4-state Potts model on the hyperkagome lattice, with J₁, J₂, J₂′ and J₂″

The infinite hyperkagome lattice has sites (1,−1,−1), (2,0,−1), (−1,1,−1), (1,0,0), (0,1,0), (−1,2,0), (−1,−1,1), (0,0,1), (2,2,1), (0,−1,2), (2,1,2), (1,2,2), repeated with periods (4,0,0), (0,4,0) and (0,0,4), with metric R² = x² + y² + z². Each site has one of 4 colours s, and H = Σ J δ(sᵢ, sⱼ), counting each pair once, with couplings labelled by symmetry class.

class | R² | example | pairs per site
1 | 2 | (1,0,0) to (0,1,0) | 2
2 | 6 | (2,0,−1) to (0,1,0) | 2
2′ | 6 | (1,0,0) to (−1,−1,1) | 1
2″ | 6 | (0,1,0) to (2,2,1) | 1

Bound the ground-state energy per site, E₀, for (J₁, J₂, J₂′, J₂″) = (−3, 1, 1, 1), (−10, −3, 2, 1) and (−20, 5, 7, 2).

With spatial averages P = ⟨δ(sᵢ, sⱼ)⟩, the energy per site is E = 2J₁P₁ + 2J₂P₂ + J₂′P₂′ + J₂″P₂″. An inequality that holds in every state of a small cluster can be averaged over all the cluster's symmetry images. That makes it a linear constraint on these moments in any configuration, periodic or not. Below, a, b, c, … are the values on a cluster's sites, in order, and brackets give the classes of their pairs. Each step adds a constraint that the last optimum violates, and minimizes E again. The steps were picked from a wider search, with the final certificate known.

For (−3, 1, 1, 1), E = −6P₁ + 2P₂ + P₂′ + P₂″. Term by term, E ≥ −6 at the moments (P₁, P₂, P₂′, P₂″) = (1, 0, 0, 0).
On the triangle a (2,0,−1), b (1,0,0), c (0,1,0) [ab, bc in class 1; ac in 2], weights 1, −1, 1 give ⟨Σ N²⟩ = 3 − 4P₁ + 2P₂ ≥ 1, or L₁ = 1 − 2P₁ + P₂ ≥ 0. Here N is the total weight of the sites of one colour, and 4 integers with a given sum have the least Σ N² when as equal as possible. It was −1 at the last optimum; now linear programming gives E ≥ −4 at (1, 1, 0, 0).
On the triangle a (1,−1,−1), b (1,0,0), c (0,1,0) [ab, bc in 1; ac in 2′], weights 1, −1, 1 give ⟨Σ N²⟩ = 3 − 4P₁ + 2P₂′ ≥ 1, or L₂ = 1 − 2P₁ + P₂′ ≥ 0. It was −1; now E ≥ −3 at (1, 1, 1, 0).
The certificate is E + 3 = 2L₁ + L₂ + P₂″, in which no term is negative. From above, a search of periodic cells suggests colour 1 at (1,2,2), (0,3,2), (1,3,3); colour 2 at (3,2,0), (2,2,1), (3,3,1); colour 3 at (1,0,0), (0,1,0), (0,0,1); otherwise colour 4, with periods (4,0,0), (0,4,0), (0,0,4) (12-site cell). Per cell 12 of 24, 0 of 24, 0 of 12 and 0 of 12 pairs are alike, and the moments are (1/2, 0, 0, 0), so E₀ = −3.
Relative to the ordering energy (a uniformly random configuration’s energy minus this one’s), −1/2 + 3 = 5/2, the gap went 120%, 40%, 0, and dropping one constraint reopens it to 80% (L₁) or 40% (L₂).

For (−10, −3, 2, 1), E = −20P₁ − 6P₂ + 2P₂′ + P₂″. With L₁ and L₂, E ≥ −24 at (1, 1, 1, 0).
On the tetrahedron a (0,0,1), b (1,0,0), c (3,−1,1), d (1,−2,2) [ab in 1; cd in 2; da in 2′; bc in 2″], one of a = b, b ≠ c, c = d, d = a must fail. Their failure rates obey (1 − P₁) + (P₂″) + (1 − P₂) + (1 − P₂′) ≥ 1, or L₃ = 2 − P₁ − P₂ − P₂′ + P₂″ ≥ 0. It was −1; now E ≥ −23 at (1, 1, 1, 1).
The certificate is E + 23 = 3L₂ + L₃ + 13(1 − P₁) + 5(1 − P₂). Take colour 1 everywhere. Per cell 24 of 24, 24 of 24, 12 of 12 and 12 of 12 pairs are alike, which matches the optimum, so E₀ = −23.
Relative to the ordering energy, −23/4 + 23 = 69/4, the gap went 5.8%, 0, and dropping one constraint reopens it to 17% (L₂) or 5.8% (L₃). For general couplings the multipliers are J₂′ + J₂″ on L₂, J₂″ on L₃, −2J₁ − 2J₂′ − 3J₂″ on (1 − P₁) and −2J₂ − J₂″ on (1 − P₂). Varying J₂″ alone, the proof holds for 0 ≤ J₂″ ≤ 16/3.

For (−20, 5, 7, 2), E = −40P₁ + 10P₂ + 7P₂′ + 2P₂″. With L₁ to L₃, E ≥ −109/5 at (4/5, 3/5, 3/5, 0).
On (2,1,−2), (1,0,0), (0,1,0) [bc in 1; ab in 2′; ac in a further class 3, with R² = 8], weights 1, −1, 1 give ⟨Σ N²⟩ = 3 − 2P₁ − 2P₂′ + 2P₃ ≥ 1, or 1 − P₁ − P₂′ + P₃ ≥ 0. On (−2,0,−1), (1,0,0), (0,1,0) [bc in 1; ac in 2; ab in a further class 4′, with R² = 10], weights 1, 1, −1 give ⟨Σ N²⟩ = 3 − 2P₁ − 2P₂ + 2P₄′ ≥ 1, or 1 − P₁ − P₂ + P₄′ ≥ 0. On the tetrahedron a (2,0,−1), b (1,3,−1), c (0,1,0), d (2,2,1) [ac in 2; bc, bd, cd in 2″; ad in 3; ab in 4′], weights −1, 1, 1, 1 give ⟨Σ N²⟩ = 4 − 2P₂ + 6P₂″ − 2P₃ − 2P₄′ ≥ 1+1, or 1 − P₂ + 3P₂″ − P₃ − P₄′ ≥ 0. Adding these three cancels P₃ and P₄′ and leaves L₄ = 3 − 2P₁ − 2P₂ − P₂′ + 3P₂″ ≥ 0. It was −2/5; now E ≥ −151/7 at (6/7, 5/7, 5/7, 2/7).
On (2,1,−2), (1,0,0), (0,1,0) [bc in 1; ab in 2′; ac in 3], weights 1, −1, 1 give ⟨Σ N²⟩ = 3 − 2P₁ − 2P₂′ + 2P₃ ≥ 1, or 1 − P₁ − P₂′ + P₃ ≥ 0. On (1,0,0), (2,−2,1), (0,0,1) [ac in 1; ab in a further class 2‴, with R² = 6; bc in 3], weights 1, 1, −1 give ⟨Σ N²⟩ = 3 − 2P₁ + 2P₂‴ − 2P₃ ≥ 1, or 1 − P₁ + P₂‴ − P₃ ≥ 0. On (2,0,−1), (0,1,0), (3,2,0) [ab in 2; ac in 2′; bc in a further class 4, with R² = 10], weights −1, 1, 1 give ⟨Σ N²⟩ = 3 − 2P₂ − 2P₂′ + 2P₄ ≥ 1, or 1 − P₂ − P₂′ + P₄ ≥ 0. On a (1,0,0), b (0,1,0), c (3,−1,1), d (0,0,1), e (2,1,2), f (1,2,2) [ab, ad, bd, ef in 1; ac, ae, ce, df in 2″; bf, de in 2‴; af, be in a further class 3″, with R² = 8; cd in 4; bc, cf in a further class 5″, with R² = 14], weights 1, 1, 1, −2, 1, −1 give ⟨Σ N²⟩ = 9 − 8P₁ + 10P₂″ − 6P₂‴ − 4P₄ ≥ 1, or 4 − 4P₁ + 5P₂″ − 3P₂‴ − 2P₄ ≥ 0. Adding these four with weights 3, 3, 2 and 1 cancels P₂‴, P₃ and P₄ and leaves L₅ = 12 − 10P₁ − 2P₂ − 5P₂′ + 5P₂″ ≥ 0. It was −1/7; now E ≥ −345/16 at (27/32, 11/16, 11/16, 1/4).
The certificate is E + 345/16 = (45/4)L₁ + (63/8)L₂ + (9/16)L₄ + (1/16)L₅. Take colour 1 at (2,1,−2), (1,2,−2), (2,0,−1), (3,1,−1), (−1,−2,0), (1,0,0), (0,1,0), (−1,−1,1), (0,0,1), (2,6,1), (0,−1,2), (1,3,3); colour 2 at (1,3,−1), (−1,2,0), (1,4,0), (0,5,0), (−2,2,1), (−1,3,1), (0,4,1), (1,−2,2), (−2,1,2), (0,3,2), (−2,0,3), (−1,1,3); otherwise colour 3, with periods (4,0,4), (0,4,4), (4,4,−4) (36-site cell). Per cell 54 of 72, 36 of 72, 18 of 36 and 0 of 36 pairs are alike, and the moments are (3/4, 1/2, 1/2, 0), so −345/16 ≤ E₀ ≤ −43/2. The gap, (1/16)·1 = 1/16, comes from L₅ = 1. The search did not close it.
Relative to the ordering energy, −21/4 + 43/2 = 65/4, the gap went 1.8%, 0.44%, 0.38%, and dropping one constraint widens it to 63% (L₁), 48% (L₂), 1.5% (L₄) or 0.44% (L₅). The simpler choice of colour 1 everywhere has moments (1, 1, 1, 1), so the certificate's nonzero term is L₄ = 1, and it lies (9/16)·1 = 9/16 above the lower bound.

The searches whose results were kept took 0.1 s, with candidate clusters and inequalities already listed.